Ground-space overlaps and the gap of a 5-state chain with a matrix-product ground state

On an infinite chain with the states |0⟩, |1⟩, |2⟩, |3⟩, |4⟩, Ω has amplitudes ⋯A(s₁)A(s₂)⋯, where
A(0) = [[0,1,0], [0,0,−1], [2,0,0]]
A(1) = [[2,0,0], [0,2,0], [0,0,1]]
A(2) = [[0,2,0], [0,0,−1], [1,0,0]]
A(3) = [[1,0,0], [0,1,0], [0,0,−2]]
A(4) = [[0,0,1], [2,0,0], [0,1,0]]
In H = Σhᵢ, each h projects 2 adjacent sites on the kernel of their density matrix in Ω. Bound the bulk gap Δ.

All bounds are rounded outwards (lower ones down, upper ones up). Percentages come from the printed bounds.

The entries of A(s₁)A(s₂) give the 2-site states that occur in Ω:
(1,1): 2|04⟩ + 4|11⟩ + 2|13⟩ + 4|24⟩ + 2|31⟩ + |33⟩ + 2|40⟩ + |42⟩
(1,2): 2|01⟩ + |03⟩ + 2|10⟩ + 4|12⟩ + 4|21⟩ + 2|23⟩ + |30⟩ + 2|32⟩ + |44⟩
(1,3): −|00⟩ − |02⟩ + 2|14⟩ − 2|20⟩ − 2|22⟩ + |34⟩ + |41⟩ − 2|43⟩
(2,1): −2|00⟩ − |02⟩ + 4|14⟩ − 2|20⟩ − |22⟩ + 2|34⟩ + 4|41⟩ + 2|43⟩
(2,2): −|04⟩ + 4|11⟩ + 2|13⟩ − |24⟩ + 2|31⟩ + |33⟩ + 2|40⟩ + 4|42⟩
(2,3): −|01⟩ + 2|03⟩ − 2|10⟩ − 2|12⟩ − |21⟩ + 2|23⟩ − |30⟩ − |32⟩ + 2|44⟩
(3,1): 4|01⟩ + 2|03⟩ + 2|10⟩ + |12⟩ + 2|21⟩ + |23⟩ − 4|30⟩ − 2|32⟩ + 2|44⟩
(3,2): 2|00⟩ + 4|02⟩ + |14⟩ + |20⟩ + 2|22⟩ − 2|34⟩ + 2|41⟩ + |43⟩
(3,3): 2|04⟩ + |11⟩ − 2|13⟩ + |24⟩ − 2|31⟩ + 4|33⟩ − |40⟩ − |42⟩
They span 9 of 25 dimensions. Products of length 2 span all 3×3 matrices and 3 sites have exactly 9 zero-energy states. So on any longer stretch those differ only by their end indices, and Ω is the infinite chain's only one.

Lower bounds. Let εₘ be the least nonzero level of m consecutive terms with open ends. Terms more than 1 apart commute, so their products are ≥ 0, and ‖h‖ ≤ 1. Squaring the block and adding its translates, as Knabe did, then gives Δ ≥ (mεₘ − 1)/(m − 1), which no length below makes positive. A semidefinite program also finds a γ for which H² − γH splits into positive m-term pieces and positive distant products, so Δ ≥ γ.
m | largest matrix | εₘ ≥ | unknowns in the program | γ | seconds
2 | 42 | 0.0844 | 51 | fails (≈ −0.54) | 0.05
3 | 209 | 0.0996 | 2301 | 0.0170 | 6

The transfer map E(X) = ΣA(s)XA(s)ᵀ is [[5,5,1], [4,5,2], [5,1,5]] on X₁₁,X₂₂,X₃₃ and [[5,−3,2], [2,0,−3], [4,1,0]] on X₁₂,X₂₃,X₃₁ (likewise transposed). From (x − 2)²(x − 11)(x³ − 5x² + x − 55)² = 0 its top eigenvalue is λ = 11, with left eigenvector L = diag(34, 31, 16) and right R = diag(1, 1, 1). The next in modulus is 6.25, so the correlation length is 1.77.

Inner products of n-site ground states are entries of Eⁿ, here block by block:
E²: [[50,51,20], [50,47,24], [54,35,32]]; [[27,−13,19], [−2,−9,4], [22,−12,5]]
E³: [[554,525,252], [558,509,264], [570,477,284]]; [[185,−62,93], [−12,10,23], [106,−61,80]]
They fix δ = ‖G_XY G_YZ − G_XYZ‖, where G projects on the zero-energy states of adjacent stretches X, Y, Z. Following Fannes, Nachtergaele and Werner, cover the chain by blocks XY of m terms, s = |X| = |Z| sites apart. Each is at least εₘ(1 − G), and those projectors add up to an operator with gap at least 1 − 2δ. Averaging over the s placements gives Δ ≥ (s/m)εₘ(1 − 2δ):
2+1+2 sites: δ ≤ 0.754, no bound
2+2+2 sites: δ ≤ 0.441, Δ ≥ (2/3)·0.0996·0.118 ≥ 0.00783
Nachtergaele's martingale method instead sorts an excitation by the leftmost site Z at which it leaves the ground space. If YZ has n sites and m terms, X is infinite and δ√n < 1, then Δ ≥ εₘ(1 − δ√n)²/m:
∞+2+1 sites: δ ≤ 0.447, δ√3 ≤ 0.775, Δ ≥ 0.0844·0.225²/2 ≥ 0.00213
∞+3+1 sites: δ ≤ 0.208, δ√4 ≤ 0.416, Δ ≥ 0.0996·0.584²/3 ≥ 0.0113

One site has density matrix [[129,0,131,0,0], [0,276,0,98,0], [131,0,183,0,0], [0,98,0,129,0], [0,0,0,0,174]]/891. A single mode Σₓe^(ikx)(Oₓ − ⟨O⟩)Ω is orthogonal to Ω, so Δ is at most its energy f/S, where f and S are the Fourier sums over all x of ⟨O₀†HOₓ⟩ and of the connected Cₓ = ⟨O₀†Oₓ⟩. Cₓ and S come from unrounded values. The 9 best distinct bounds from the |s⟩⟨t|, with k the best multiple of π/2 or π/3 for each O:
O | ⟨O⟩ | C₀, C₁, C₂ | f | k | S | Δ ≤
|0⟩⟨1| | 0 | 92/297, 326/9801, 0.0199 | 0.4101 + 0.002448 cos k | 0 | 0.4598 | 0.898
|1⟩⟨0| | 0 | 43/297, 326/9801, 0.0199 | 0.1598 + 0.002883 cos k | 0 | 0.2948 | 0.552
|1⟩⟨2| | 0 | 61/297, 58/891, 0.0351 | 0.2135 + 0.01490 cos k | 0 | 0.4960 | 0.461
|1⟩⟨4| | 0 | 58/297, 596/9801, 0.0305 | 0.202 + 0.0285 cos k | 0 | 0.447 | 0.516
|2⟩⟨1| | 0 | 92/297, 58/891, 0.0351 | 0.3307 + 0.005190 cos k | 0 | 0.6004 | 0.560
|3⟩⟨3| | 43/297 | 0.124, 0.0118, 0.00378 | 0.1394 + 0.003853 cos k | 0 | 0.1575 | 0.910
|4⟩⟨1| | 0 | 92/297, 596/9801, 0.0305 | 0.3072 + 0.03403 cos k | 0 | 0.5616 | 0.608
|4⟩⟨2| | 0 | 61/297, −4/9801, −0.00493 | 0.22190 − 0.038632 cos k | 0 | 0.19877 | 0.923
|4⟩⟨3| | 0 | 43/297, 8/3267, 0.00160 | 0.156 − 0.0305 cos k | 0 | 0.159 | 0.790
Optimizing a plane wave of one tensor that replaces the A's on 1, 2, 3 sites (36, 180, 900 parameters, 5 s) gives Δ ≤ 0.0839, 0.0740, 0.0726 at k = 0.

So 0.0170 ≤ Δ ≤ 0.0726, a width of 77% of the upper bound. Overlapping blocks reach 11% of the upper bound, and the martingale method 16%.